Combining N-representability conditions on a budget: 8 electrons in 7 orbitals of the ethylenechloronium ion with its C1–C2 bond stretched to 1.70 Å

The ethylenechloronium ion (C₂H₄Cl⁺, SMILES C1C[Cl+]1, with its heavy atoms numbered from the left), with its C1–C2 bond stretched from 1.47 to 1.70 Å. Bond lengths in Å: C1–H4, C2–H7 1.08. We keep 8 electrons in 7 localized RHF/6-31G* orbitals, and freeze the other 24. Filled in the mean field: 1 = s(Cl), 2 = σ(C1–H4), 3 = σ(C2–H7), 4 = σ(C1–C2). Empty: 5 = σ*(C1–C2), 6 = σ*(C1–H4), 7 = σ*(C2–H7).

H = Σ h_pq E_pq + ½ Σ (pq|rs)(E_pq E_rs − δ_qr E_ps), where E_pq = a_p†a_q + b_p†b_q, and a and b annihilate up and down electrons. Our bounds are for this finite model, defined by these rounded integrals, with h_pq = h_qp, (pq|rs) = (qp|rs) = (rs|pq) and all others zero. Repulsion integrals under 8 were replaced by their mean field. All energies are in millihartree.
h11 = −3166, h22 = −3344, h33 = −3344, h44 = −3497, h55 = −2912, h66 = −2350, h77 = −2350, h12 = 9, h13 = 9, h14 = 17, h23 = −18, h24 = −142, h25 = −93, h26 = −249, h27 = 10, h34 = −142, h35 = 93, h36 = 10, h37 = −249, h46 = −32, h47 = −32, h56 = −56, h57 = 56, h67 = −48
(11|11) = 644, (11|22) = 215, (11|33) = 215, (11|44) = 244, (11|55) = 238, (11|66) = 209, (11|77) = 209, (22|22) = 719, (22|33) = 228, (22|44) = 389, (22|55) = 406, (22|66) = 649, (22|77) = 219, (33|33) = 719, (33|44) = 389, (33|55) = 406, (33|66) = 219, (33|77) = 649, (44|44) = 613, (44|55) = 565, (44|66) = 374, (44|77) = 374, (55|55) = 568, (55|66) = 389, (55|77) = 389, (66|66) = 648, (66|77) = 212, (77|77) = 648
(24|24) = 17, (25|25) = 24, (26|26) = 155, (34|34) = 17, (35|35) = 24, (37|37) = 155, (45|45) = 155, (46|46) = 14, (47|47) = 14, (56|56) = 19, (57|57) = 19
(11|14) = 11, (11|26) = 23, (11|37) = 23, (22|12) = −9, (22|24) = 9, (22|26) = 16, (22|27) = −10, (22|34) = 11, (22|35) = −19, (22|37) = 19, (22|45) = 113, (22|46) = 20, (22|57) = −9, (33|13) = −9, (33|24) = 11, (33|25) = 19, (33|26) = 19, (33|34) = 9, (33|36) = −10, (33|37) = 16, (33|45) = −113, (33|47) = 20, (33|56) = 9, (44|14) = −18, (44|24) = 24, (44|25) = 32, (44|26) = 80, (44|34) = 24, (44|35) = −32, (44|37) = 80, (44|56) = 9, (44|57) = −9, (55|14) = −15, (55|24) = 16, (55|25) = 23, (55|26) = 89, (55|34) = 16, (55|35) = −23, (55|37) = 89, (66|26) = −25, (66|27) = −8, (66|34) = 8, (66|35) = −18, (66|37) = 18, (66|45) = 106, (66|46) = 17, (66|57) = −8, (77|24) = 8, (77|25) = 18, (77|26) = 18, (77|36) = −8, (77|37) = −25, (77|45) = −106, (77|47) = 17, (77|56) = 8
(24|25) = 19, (24|26) = 9, (24|45) = 9, (24|46) = 12, (24|56) = 14, (25|46) = 13, (25|56) = 18, (26|37) = 9, (26|45) = 41, (34|35) = −19, (34|37) = 9, (34|45) = −9, (34|47) = 12, (34|57) = −14, (35|47) = −13, (35|57) = 18, (37|45) = −41, (46|56) = 15, (47|57) = −15

What is the best lower bound on the energy E of the lowest singlet that we can find, if the conditions that we add to P, Q and G may cost 4000 in all? The variational 2-RDM (two-electron reduced density matrix) lower bound, or bootstrap, is a semidefinite program. Its unknowns are the one- and two-body moments (expectation values), and it minimizes ⟨H⟩ under conditions that the true state meets. The moments that it finds, the minimizer, need not be those of any state. They can be taken real, and averaged over spin rotations. We start with the sum rules ⟨N⟩ = 8, ⟨E_pq N⟩ = 8⟨E_pq⟩ and ⟨S²⟩ = 0, and with ⟨O†O⟩ ≥ 0 for every O that removes two electrons (the P condition), adds two (Q) or moves one (G).

For orbital 1, say, α1 = a1†a1, β1 = b1†b1, α1′ = 1 − α1, n1 = E11, m1 = 2 − n1, S1 is its spin, and z1 and s1 project on zero and single occupation. A configuration lists the number of electrons in each orbital. The upper bound comes from a truncated configuration-interaction (CI) trial state, here CI in the configurations 2222000, 2220200, 2022020, 2202002, 2121110, 2211101, 2020220, 2200202, 2202200, 2022200, 2211200 and 2121200, at −17406.085. Its main configurations, with their weights rounded down, are 2222000 96.7%, 2220200 1.5%, 2022020 0.67%, 2202002 0.67%, 2121110 0.14%, 2211101 0.14%. We build several such states with the help of full CI, which is affordable here, and pick one with a small error. Full CI also guides the search, by showing how much is left to gain. Numbers are computed in floating point unless they are called proved. Proved bounds are rounded outwards. Unproved energies and gains can be off by 1 in their last digit, as we round them so that they add up. Working uses the printed numbers, an expectation value given without working uses the unrounded moments, and a 0 may be a small number rounded.

P, Q and G give −17409.604, which leaves a gap of 3.519. We show a few of the moments, rounded, in units of 10⁻⁵. We mostly pick ones that differ a lot from the trial state's, or that a test below depends on.
moment | meaning | trial state | minimizer
z2 | σ(C1–H4) empty | 702 | 817
z3 | σ(C2–H7) empty | 702 | 817
n5n6 | electrons in σ*(C1–C2) times electrons in σ*(C1–H4) | 191 | 696
n5n7 | electrons in σ*(C1–C2) times electrons in σ*(C2–H7) | 191 | 696
S2·S6 | spin correlation of σ(C1–H4) and σ*(C1–H4) | −59 | −68
E62² | a pair from σ(C1–H4) to σ*(C1–H4) | −16457 | −17468
E42E65 | electrons from σ(C1–H4) to σ(C1–C2) and from σ*(C1–C2) to σ*(C1–H4) | −1393 | −1876
Against the trial state, the minimizer changes the terms of H that move no electrons by +4.61. Among the others, it saves most on moving a pair from σ(C1–H4) to σ*(C1–H4) (−1.57), then a pair from σ(C2–H7) to σ*(C2–H7) (−1.57), then a pair from σ(C1–C2) to σ*(C1–C2) (−1.28).
With K = n5 + n6 + n7 electrons excited, ⟨K(K − 1)⟩/⟨K⟩ would be 1 for double excitations alone. It is 1.03 in the trial state and 1.41 in the minimizer, whose excitations come in larger bunches.

Erdahl's T1 condition is ⟨O†O + OO†⟩ ≥ 0 for any sum O of products of three annihilators. The three-body terms cancel. T2 is like T1, but for products of a creator followed by two annihilators. The negative eigenvalues of the whole T1 matrix, over spin orbitals, add up to −4262 in those units, with most weight on products of the orbitals 245 (9%), 345 (9%), 256 (9%) and 357 (9%). Those of T2 add up to −21902, led by 5†45 (5%), 4†45 (3%), 4†26 (3%) and 4†37 (3%).

To find the numbered tests, we scan thousands of simple inequalities at the minimizer, and pick a few that it breaks, favouring short ones with a large estimated gain.

(1) The spin of σ(C1–H4) can't pair fully with σ(C1–C2) and σ*(C1–H4) at once. They have spin j ≤ 1, and its product with a spin ½ is at least −(j + 1)/2. So S2·(S4 + S6) ≥ −s2.
⟨s2 + S2·S4 + S2·S6⟩ = 94 + (−79) + (−68) = −53, which is impossible. The trial state gives 3.5.

(2) This tests the amplitude for moving two electrons from σ(C1–H4) and σ*(C1–C2) to σ(C1–C2) and σ*(C1–H4) with the T2 operators u = b2†a2a6, v = b2†a4a5 and w = b4†a2a5, writing (u,v) for ⟨u†v + vu†⟩.
(u,u) = ⟨α2β2′α6 + α2′β2α6′⟩ = ⟨α2′ − α2′β2′ − α2′α6 + β2′α6⟩ = 864 − 817 − 853 + 808 = 2
(v,v) = ⟨β2′α4α5 + β2α4′α5′⟩ = ⟨α4′ − β2′α4′ + β2′α5 − α4′α5⟩ = 1790 − 189 + 208 − 1784 = 25
(w,w) = ⟨α2β4′α5 + α2′β4α5′⟩ = ⟨α2′ − α2′β4′ − α2′α5 + β4′α5⟩ = 864 − 189 − 168 + 1711 = 2218
(u,v) = ⟨a2†a6†a5a4⟩ = −4
(u,w) = ⟨−a6†b4†b2a5⟩ = 398
(v,w) = ⟨−a4†b4†b2a2⟩ = −293
For O = 4u − 2v − w, (O,O) = 16(2) + 4(25) + 2218 − 16(−4) − 8(398) + 4(−293) = −1942, which is impossible. The trial state gives 534.

(3) The spin of σ*(C1–C2) can couple to σ(C2–H7) only while that holds one electron, and S3·S5 is −¾ in a singlet and ¼ in a triplet. So S3·S5 ≤ ¼ s3.
⟨¼ s3 − S3·S5⟩ = ¼(94) − 59 = −35.5, which is impossible. The trial state gives 3.5.

(4) W = 3 S2·S6 + 2 S2·S4 vanishes unless σ(C1–H4) has an unpaired electron. If only orbital 6 has one too, W ≥ −9/4, and if only 4 has, W ≥ −3/2. If both have, W is 5/4 in the quartet and −5/4 ± ½√7 in the doublets. So, rounding down, W ≥ −(21/8) s2.
⟨(21/8) s2 + 3 S2·S6 + 2 S2·S4⟩ = (21/8)(94) + 3(−68) + 2(−79) ≈ −115, which is impossible. The trial state gives 42.

Braces limit O to some orbitals. Three sets in braces give the orbitals for each of O's three factors. Doublet or quartet limits O to that spin.
A condition's cost is its number of Lagrange multipliers: one for an equation or inequality, and r(r + 1)/2 for each spin block with r rows, which makes 3724 for P, Q and G. Its least eigenvalue is that of its matrix at the current minimizer, in the moments' units, with a row for each distinct product of operators. Its gain is the rise in the bound when we add it and solve again.
These are the candidates, each tried on its own. Some come from the tests. The others are of types drawn at random, with any orbitals picked from many choices for a large estimated gain, at this minimizer or at the one with another candidate added.
condition | cost | least eigenvalue | gain
(a) (1) alone | 1 | – | 0.055
(b) T2 on {2,4}†{2,4}{5,6} | 172 | −147 | 0.632
(c) doublet T1 on {2,4}{4,5,6}{2,3,5,6} | 435 | −145 | 1.042
(d) quartet T1 | 630 | −42 | 0.034
(e) T1 on {3,4,5,6,7} | 875 | −149 | 1.197
(f) doublet T2 on {2,4,5,6}†{2,6}{4,5,6} | 990 | −203 | 0.908
(g) quartet T2 on {3,4,5,6,7}†{2,4,5,7}{3,4,5,7} | 1275 | −192 | 1.591
(h) T2 on {3,4,5,7}†{3,4}{3,4,5,7} | 1386 | −194 | 0.983

Do the gains add? We try some pairs.
conditions | cost | sum of their gains | gain together
(a) and (b) | 173 | 0.687 | 0.632
(a) and (d) | 631 | 0.089 | 0.083
(a) and (e) | 876 | 1.252 | 1.252
(a) and (g) | 1276 | 1.646 | 1.592
(a) and (h) | 1387 | 1.038 | 1.034
(b) and (d) | 802 | 0.666 | 0.809
(b) and (e) | 1047 | 1.829 | 1.894
(c) and (e) | 1310 | 2.239 | 2.123
(c) and (f) | 1425 | 1.950 | 1.087
(e) and (g) | 2150 | 2.788 | 1.866
(f) and (g) | 2265 | 2.499 | 2.096
(f) and (h) | 2376 | 1.891 | 1.927
Of these pairs, (e) and (g) overlap most, by 0.922. (b) and (d) help each other most, by 0.143.

These are all the combinations that fit the budget and leave no room for another candidate.
conditions | cost | sum of their gains | gain together
(a), (b), (c), (d), (e) and (f) | 3103 | 3.868 | 2.269
(a), (b), (c), (d), (e) and (g) | 3388 | 4.551 | 2.285
(a), (b), (c), (d), (e) and (h) | 3499 | 3.943 | 2.214
(a), (b), (c), (d), (f) and (g) | 3503 | 4.262 | 2.277
(a), (b), (c), (d), (f) and (h) | 3614 | 3.654 | 2.134
(a), (b), (c), (d), (g) and (h) | 3899 | 4.337 | 2.250
(a), (b), (c), (e), (f) and (g) | 3748 | 5.425 | 2.329
(a), (b), (c), (e), (f) and (h) | 3859 | 4.817 | 2.270
(a), (b), (d), (e), (f) and (g) | 3943 | 4.417 | 2.286
(a), (b), (e), (g) and (h) | 3709 | 4.458 | 2.023
(a), (b), (f), (g) and (h) | 3824 | 4.169 | 2.110
(a), (c), (e), (g) and (h) | 3972 | 4.868 | 2.267
(a), (d), (e), (f) and (h) | 3882 | 3.177 | 2.233
We keep (a), (b), (c), (e), (f) and (g). Adding up the separate gains would have made the same choice.

The gap is now 1.190. What is still wrong with the minimizer?
moment | meaning | trial state | minimizer
z2 | σ(C1–H4) empty | 702 | 740
m2m3 | holes in σ(C1–H4) times holes in σ(C2–H7) | 0 | 865
m2n7 | holes in σ(C1–H4) times electrons in σ*(C2–H7) | 0 | 850
n6n7 | electrons in σ*(C1–H4) times electrons in σ*(C2–H7) | 0 | 779
E73² | a pair from σ(C2–H7) to σ*(C2–H7) | −16457 | −16916
Against the trial state, the minimizer changes the terms of H that move no electrons by +2.72. Among the others, it saves most on moving a pair from σ(C2–H7) to σ*(C2–H7) (−0.71), then a pair from σ(C1–H4) to σ*(C1–H4) (−0.66), then two electrons from σ(C1–H4) and σ(C1–C2) to σ*(C1–C2) and σ*(C1–H4) (−0.44).
⟨K(K − 1)⟩/⟨K⟩ is 1.36, against 1.03 in the trial state.

The negative eigenvalues of T1 add up to −789, led by 457 (13%), 236 (10%), 256 (9%) and 347 (9%). Those of T2 add up to −4406, led by 7†37 (6%), 6†26 (6%), 2†26 (5%) and 7†26 (4%).

(5) This tests the amplitude for moving two electrons from σ(C1–H4) and σ*(C1–C2) to σ(C1–C2) and σ*(C1–H4) with the T2 operators u = b2†a2a6, v = b7†a2a6 and w = b4†a2a5.
(u,u) = ⟨α2β2′α6 + α2′β2α6′⟩ = ⟨α2′ − α2′β2′ − α2′α6 + β2′α6⟩ = 835 − 740 − 792 + 744 = 47
(v,v) = ⟨α2α6β7′ + α2′α6′β7⟩ = ⟨α6 − α2′α6 + α2′β7 − α6β7⟩ = 815 − 792 + 212 − 197 = 38
(w,w) = ⟨α2β4′α5 + α2′β4α5′⟩ = ⟨α2′ − α2′β4′ − α2′α5 + β4′α5⟩ = 835 − 113 − 92 + 1603 = 2233
(u,v) = ⟨b7†b2α2′ − b7†b2α6⟩ = −23 − 22 = −45
(u,w) = ⟨−a6†b4†b2a5⟩ = 283
(v,w) = ⟨−a5†b7†b4a6⟩ = 5
For O = 7u + 5v − w, (O,O) = 49(47) + 25(38) + 2233 + 70(−45) − 14(283) − 10(5) = −1676, which is impossible. The trial state gives 784.

T2′ extends T2 by letting each of its two squares add its own single annihilators, on any of the same orbitals, to O.
Leaving out each addition in turn would lose 0.000, 0.000, 0.058, 0.091, 0.062 and 0.097. So T2 on {2,4}†{2,4}{5,6}, for one, could now be dropped. For comparison, P, Q and G would leave 1.065 with all of T1 at a cost of 6958, or 0.811 with all of T2′ at a cost of 74781.

For the conditions that we kept, the Lagrange multipliers write H as a constant plus terms with nonnegative expectation values (a sum-of-squares certificate, too long to print). Rounding them and the trial state, checking in exact arithmetic and rounding the result outwards proves −17407.276 ≤ E ≤ −17406.085.
Evaluating the certificate in the trial state shows where the remaining gap is, rounded so as to add up: 0.107 in P, 0.064 in Q, 0.682 in G, 0.062 in doublet T1 on {2,4}{4,5,6}{2,3,5,6}, 0.108 in T1 on {3,4,5,6,7}, 0.069 in doublet T2 on {2,4,5,6}†{2,6}{4,5,6} and 0.098 in quartet T2 on {3,4,5,6,7}†{2,4,5,7}{3,4,5,7}. The other conditions have under 0.001 each. Full CI gives −17406.865, so 0.780 of the gap is the trial state's own error.